Exactly solvable pieces for the spin-1/2 Heisenberg model on a bond-depleted square lattice, J = (1/3, 1/2, 1)

Spins 1/2 sit on an infinite square lattice with 1/4 of its bonds removed. Its 2D cell has four sites (A, B1, B2, C), and B1(1,0) is B1 shifted by (1,0) cells. Each cell's six bonds form three symmetry classes:
class 1, J₁ = 1/3: A–B1, A–B2 (making three-site paths)
class 2, J₂ = 1/2: B1–C, B2–C (making three-site paths)
class 3, J₃ = 1: A–B1(1,0), A–B2(0,1) (making three-site paths)
H = Σ J Sᵢ·Sⱼ counts each bond once, with ħ = 1. Bound the ground-state energy per site, e.

Decimal bounds are rounded outwards (lower ones down, upper ones up). Gaps and percentages come from the printed numbers.

Let cₖ be the mean of ⟨S·S⟩ over class k. The classes have 1/2, 1/2 and 1/2 bonds per site, so e = (1/6)c₁ + (1/4)c₂ + (1/2)c₃. An operator inequality on a small piece, averaged over its symmetry copies, constrains c₁, c₂ and c₃ in any state. Minimizing e under such constraints gives a lower bound. A piece's sites are numbered as listed, and a sum of spins shares its letter with its quantum number.

Single bonds allow −3/4 ≤ c₁, c₂, c₃ ≤ 1/4, so e ≥ −11/16, with the optimum c = (−3/4, −3/4, −3/4).

Stars.
(a) On the two-arm star {B1, C, A(−1,0)}, K = S₂+S₃ and T = S₁+K give S₁·K = (1/2)T(T+1) − (1/2)K(K+1) − 3/8, with minimum −1 at (K, T) = (1, 1/2) (next 0 at (0, 1/2), then 1/2 at (1, 3/2)). Its bonds 1–2 (class 2) and 1–3 (class 3) give c₂ + c₃ ≥ −1, which the last optimum's −3/2 violates.
(b) The two-arm star {C, B1, B2} has the levels of (a). Its two bonds of class 2 give 2c₂ ≥ −1, which the last optimum's −3/2 violates.
(c) On the three-arm star {A, B1, B1(1,0), B2(0,1)}, K = S₂+S₃+S₄ and T = S₁+K give S₁·K = (1/2)T(T+1) − (1/2)K(K+1) − 3/8, with minimum −5/4 at (K, T) = (3/2, 1) (next −3/4 at (1/2, 0), then 1/4 at (1/2, 1)). Its bonds 1–2 (class 1) and 1–3, 1–4 (class 3) give c₁ + 2c₃ ≥ −5/4, which the last optimum's −9/4 violates.
By (a), (b) and (c), e = (1/6)(c₂ + c₃) + (1/24)(2c₂) + (1/6)(c₁ + 2c₃) ≥ −1/6 − 1/24 − 5/24 = −5/12, now at c = (−1/4, −1/2, −1/2).

Complete multipartite pieces.
(d) On the square {A, C, B1, B2} (opposite corners first), K = S₁+S₂, L = S₃+S₄ and T = K+L give K·L = (1/2)T(T+1) − (1/2)L(L+1) − (1/2)K(K+1), with minimum −2 at (K, L, T) = (1, 1, 0) (next −1 at (1, 1, 1)). Its bonds 1–3, 1–4 (class 1) and 2–3, 2–4 (class 2) give 2c₁ + 2c₂ ≥ −2, which the last optimum's −3/2 satisfies.
They gain nothing, as c = (−1/4, −1/2, −1/2) still satisfies the one inequality kept for these pieces.

Trial states give upper bounds.
Put B1 and B2 down and A and C up in every cell. Then 2 of 2, 2 of 2 and 2 of 2 bonds are antiparallel, so c = (−1/4, −1/4, −1/4) and e ≤ −11/48 < −0.2291.
On each antiparallel bond of class 2 or 3, with i up and j down, now apply exp(−2iθ SˣᵢSʸⱼ), and write s = sin θ, u = cos θ. These gates commute, and a partner of spin S shortens a site's mean spin by u^(2S). Summing 2S over a site's partners gives m = 2. With g = uᵐ⁻¹, a gated bond's ⟨S·S⟩ is multiplied by gᵢgⱼ + s(gᵢ + gⱼ), and any other's by u^(2S) for each partner that its ends don't share:
  c₁ = −(1/4)u⁴
  c₂ = −(1/4)u² − (1/2)su
  c₃ = −(1/4)u² − (1/2)su
At s = 0.47, c ≈ (−0.1517, −0.4022, −0.4022) and e ≤ −0.3269.
Or isolate the bond {A, B1(1,0)} and the bond {B2, C}, repeated in every cell. Rotation-averaged ground states make all other bonds vanish. So e ≤ (−3/4 − 3/8)/4 = −9/32 = −0.28125.

Each row keeps the pieces above it, except in the last column. Gaps run from the exact fractions above to the −0.3269 of the gated state, relative to its magnitude.
pieces added | inequalities kept for these pieces (the strongest for each left side) | e ≥ | gap | e ≥ from these and single bonds
single bonds | 6 | −0.6875 | 110% | −0.6875
stars | 9 | −0.4167 | 27% | −0.4167
complete multipartite pieces | 1 | −0.4167 | 27% | −0.6042
The last column also rests on:
  for complete multipartite pieces, e = (1/12)c₂ + (1/2)c₃ + (1/12)(2c₁ + 2c₂) ≥ −1/16 − 3/8 − 1/6 = −29/48
Of the inequalities kept in all rows together, six aren't printed above, as no bound in the table needs them.

So −0.4167 ≤ e ≤ −0.3269. The gated state leaves slack 0.1956 in (a), 0.1956 in (b) and 0.2939 in (c). Multiplied by 1/6, 1/24 and 1/6, that is 36%, 9% and 55% of the gap of 0.0898. With e ≤ −0.3269, the inequalities above force c₁ ≥ −0.707; −0.500 ≤ c₂ ≤ 0.026; c₃ ≤ −0.237.